Order of two Bloch levels at Γ in a hexagonal lattice with space group P6₃/mcm

A particle in the infinite continuum has H = −∇² + V, with

V = −0.3 C₁ + 0.2 C₂ − 0.2 C₃
C₁ = cos x + cos y + cos(x − y)
C₂ = [cos x + cos y + cos(x − y)] cos 2z
C₃ = [sin(2x − y) − sin(x − 2y) − sin(x + y)] sin z

The coordinates are the phases bᵢ·r of the cell's reciprocal basis, so ∇² = ∂x² + ∂x∂y + ∂y² + 0.25∂z², with energies in units of ħ²b₁²/2m. Reciprocal vectors G = (h, j, l) have integer entries, and |G|² = h² + hj + j² + 0.25l².

At Bloch vector k = (0, 0, 0), sector A is even under (x, y, z) → (−x, −x + y, z) and (x, y, −z + π), and odd under (−y, −x, z + π). Sector B is even under (−x, −x + y, z), and odd under (−x + y, y, z + π) and (x, y, −z + π). Bound their lowest levels, E_A and E_B, and Δ = E_B − E_A.

Bounds are rounded outwards (lower ones down, upper ones up). Percentages and bounds on Δ come from the printed numbers.

Term by term V ≥ −(0.3×3 + 0.2×3 + 0.2×3) = −2.1, and subdividing the cell proves V ≥ v = −1.51.

Sector A has symmetrized waves of kinetic energy 0.25, 1.25, 2.25, …, of which twelve are needed.

function | kinetic energy t | mean square
f₁ = sin z | 0.25 | 1/2
f₂ = [cos x + cos y + cos(x − y)] sin z | 1.25 | 3/4
f₃ = sin 3z | 2.25 | 1/2
f₄ = sin(2x − y) − sin(x − 2y) − sin(x + y) | 3 | 3/2
f₅ = [cos(2x − y) + cos(x − 2y) + cos(x + y)] sin z | 3.25 | 3/4
f₆ = [cos x + cos y + cos(x − y)] sin 3z | 3.25 | 3/4
f₇ = [sin(2x − y) − sin(x − 2y) − sin(x + y)] cos 2z | 4 | 3/4
f₈ = [cos 2x + cos 2y + cos(2x − 2y)] sin z | 4.25 | 3/4
f₉ = [cos(2x − y) + cos(x − 2y) + cos(x + y)] sin 3z | 5.25 | 3/4
f₁₀ = [cos 2x + cos 2y + cos(2x − 2y)] sin 3z | 6.25 | 3/4
f₁₁ = sin(3x − 2y) + sin(3x − y) − sin(2x − 3y) − sin(2x + y) − sin(x − 3y) − sin(x + 2y) | 7 | 3
f₁₂ = [sin(3x − 2y) + sin(3x − y) − sin(2x − 3y) − sin(2x + y) − sin(x − 3y) − sin(x + 2y)] cos 2z | 8 | 3/2

C₁f₁ = f₂
C₂f₁ = −(1/2) f₂ + (1/2) f₆
C₃f₁ = (1/2) f₄ − (1/2) f₇
Vf₁ = −0.4 f₂ − 0.1 f₄ + 0.1 f₆ + 0.1 f₇
C₁f₂ = (3/2) f₁ + f₂ + f₅ + (1/2) f₈
C₂f₂ = −(3/4) f₁ − (1/2) f₂ + (3/4) f₃ − (1/2) f₅ + (1/2) f₆ − (1/4) f₈ + (1/2) f₉ + (1/4) f₁₀
C₃f₂ = (1/4) f₁₁ − (1/4) f₁₂
Vf₂ = −0.6 f₁ − 0.4 f₂ + 0.15 f₃ − 0.4 f₅ + 0.1 f₆ − 0.2 f₈ + 0.1 f₉ + 0.05 f₁₀ − 0.05 f₁₁ + 0.05 f₁₂

So f₁ has energy θ = 0.25, and squared couplings (after normalization) w₂ = 0.4²×(3/2) = 0.24, w₄ = 0.1²×3 = 0.03, w₆ = 0.1²×(3/2) = 0.015 and w₇ = 0.1²×(3/2) = 0.015. Orthogonal to f₁ and f₂, H ≥ t + v ≥ 2.25 − 1.51 = 0.74. So E = −0.089 is a lower bound if the Schur complement of H − E on f₁ and f₂ is nonnegative. Each other function lowers that by at most the product of its couplings over t + v − E, which leaves 1/2 × [[a, b], [b, c]], with
a = 0.339 − 0.03/1.579 − 0.015/1.829 − 0.015/2.579 ≥ 0.3059
c = 1.4085 − 0.0225/0.829 − 0.255/1.829 − 0.06/2.829 − 0.015/3.829 − 0.00375/4.829 − 0.015/5.579 − 0.0075/6.579 ≥ 1.2122
|b| = |−0.6 − 0.015/1.829| ≤ 0.6083
As a > 0 and ac ≥ b², E_A ≥ −0.089. From above, f₁ + u f₂ has energy (0.25 − 1.2 u + 1.275 u²)/(1 + 1.5 u²), and u = 0.46 gives E_A ≤ −0.024.

Sector B starts at t = 0.25, 1.25, 2.25, …, of which ten are needed.

function | t | mean square
g₁ = cos z | 0.25 | 1/2
g₂ = [cos x + cos y + cos(x − y)] cos z | 1.25 | 3/4
g₃ = cos 3z | 2.25 | 1/2
g₄ = [cos(2x − y) + cos(x − 2y) + cos(x + y)] cos z | 3.25 | 3/4
g₅ = [cos x + cos y + cos(x − y)] cos 3z | 3.25 | 3/4
g₆ = [sin(2x − y) − sin(x − 2y) − sin(x + y)] sin 2z | 4 | 3/4
g₇ = [cos 2x + cos 2y + cos(2x − 2y)] cos z | 4.25 | 3/4
g₈ = [cos(2x − y) + cos(x − 2y) + cos(x + y)] cos 3z | 5.25 | 3/4
g₉ = [cos 2x + cos 2y + cos(2x − 2y)] cos 3z | 6.25 | 3/4
g₁₀ = [sin(3x − 2y) + sin(3x − y) − sin(2x − 3y) − sin(2x + y) − sin(x − 3y) − sin(x + 2y)] sin 2z | 8 | 3/2

C₁g₁ = g₂
C₂g₁ = (1/2) g₂ + (1/2) g₅
C₃g₁ = (1/2) g₆
Vg₁ = −0.2 g₂ + 0.1 g₅ − 0.1 g₆
C₁g₂ = (3/2) g₁ + g₂ + g₄ + (1/2) g₇
C₂g₂ = (3/4) g₁ + (1/2) g₂ + (3/4) g₃ + (1/2) g₄ + (1/2) g₅ + (1/4) g₇ + (1/2) g₈ + (1/4) g₉
C₃g₂ = (1/4) g₁₀
Vg₂ = −0.3 g₁ − 0.2 g₂ + 0.15 g₃ − 0.2 g₄ + 0.1 g₅ − 0.1 g₇ + 0.1 g₈ + 0.05 g₉ − 0.05 g₁₀

Here θ = 0.25, and w₂ = 0.2²×(3/2) = 0.06, w₅ = 0.1²×(3/2) = 0.015 and w₆ = 0.1²×(3/2) = 0.015. Keeping g₁ and g₂, with E = 0.156 below 2.25 − 1.51:
a = 0.094 − 0.015/1.584 − 0.015/2.334 ≥ 0.0781
c = 1.341 − 0.0225/0.584 − 0.075/1.584 − 0.015/2.584 − 0.015/3.584 − 0.00375/4.584 − 0.0075/6.334 ≥ 1.2431
|b| = |−0.3 − 0.015/1.584| ≤ 0.3095
As a > 0 and ac ≥ b², E_B ≥ 0.156. From above, g₁ + u g₂ has energy (0.25 − 0.6 u + 1.575 u²)/(1 + 1.5 u²), and u = 0.23 gives E_B ≤ 0.181.

So far 0.18 ≤ Δ ≤ 0.27, which already puts A lower. Now let P project on a sector's n functions of least kinetic energy, listed above or not. Ritz's upper bound ignores the rest. Schur's lower bound keeps the couplings to them, but lowers V to −1.51 among them. Aronszajn's lowers W = V + 1.51 ≥ 0 to WP(PWP)⁻¹PW, and also bounds the second level, which Temple's inequality needs.

sector | n | Ritz (upper) | Schur | Aronszajn | Temple | (upper − best lower)/splitting | time
A | 1 | 0.25 | −0.57 | −0.45 | −0.77 | 305% | 7 ms
A | 3 | −0.026 | −0.088 | −0.081 | −0.146 | 24% | 5 ms
A | 7 | −0.0572 | −0.0660 | −0.0652 | −0.0843 | 3.5% | 5 ms
A | 16 | −0.063255 | −0.063337 | −0.063334 | −0.063885 | 0.034% | 8 ms
A | 36 | −0.06332482 | −0.06332532 | −0.06332531 | −0.06333177 | 0.00021% | 10 ms
B | 1 | 0.25 | −0.37 | −0.33 | −0.78 | 253% | 5 ms
B | 3 | 0.181 | 0.156 | 0.158 | 0.131 | 10% | 6 ms
B | 7 | 0.16680 | 0.16594 | 0.16597 | 0.16279 | 0.36% | 5 ms
B | 17 | 0.1661472 | 0.1661373 | 0.1661374 | 0.1660449 | 0.0043% | 8 ms
B | 39 | 0.16613859 | 0.16613857 | 0.16613857 | 0.16613840 | 8.7×10⁻⁶% | 11 ms

Hence 0.22946339 ≤ Δ ≤ 0.22946390, and A is lower. Among all the levels at this k (uncertified), E_A is band 2 and E_B is band 3.

First-order perturbation theory gives Δ = 0, missing the splitting. Second order gives 0.25 − 0.24/1 − 0.03/2.75 − 0.015/3 − 0.015/3.75 ≈ −0.010 for A, which is provably too high, by about 23% of |Δ|. For B it gives 0.25 − 0.06/1 − 0.015/3 − 0.015/3.75 ≈ 0.181, which is provably too high, by about 6.5% of |Δ|.

Against E_A ≈ −0.06333, at n = 7 the Ritz value, −0.05726, is 0.00607 too high and the Schur bound, −0.06596, is 0.00263 too low. The omitted part of the state has mean kinetic energy 4.8 and mean potential −0.2 (uncertified), where the bound assumes −1.51. Giving every omitted function the least of their kinetic energies, 4.25, makes the Schur bound −0.06804, which multiplies its error by 1.8. Using the floor −2.1 instead makes the Schur bound −0.06804, which multiplies its error by 1.8.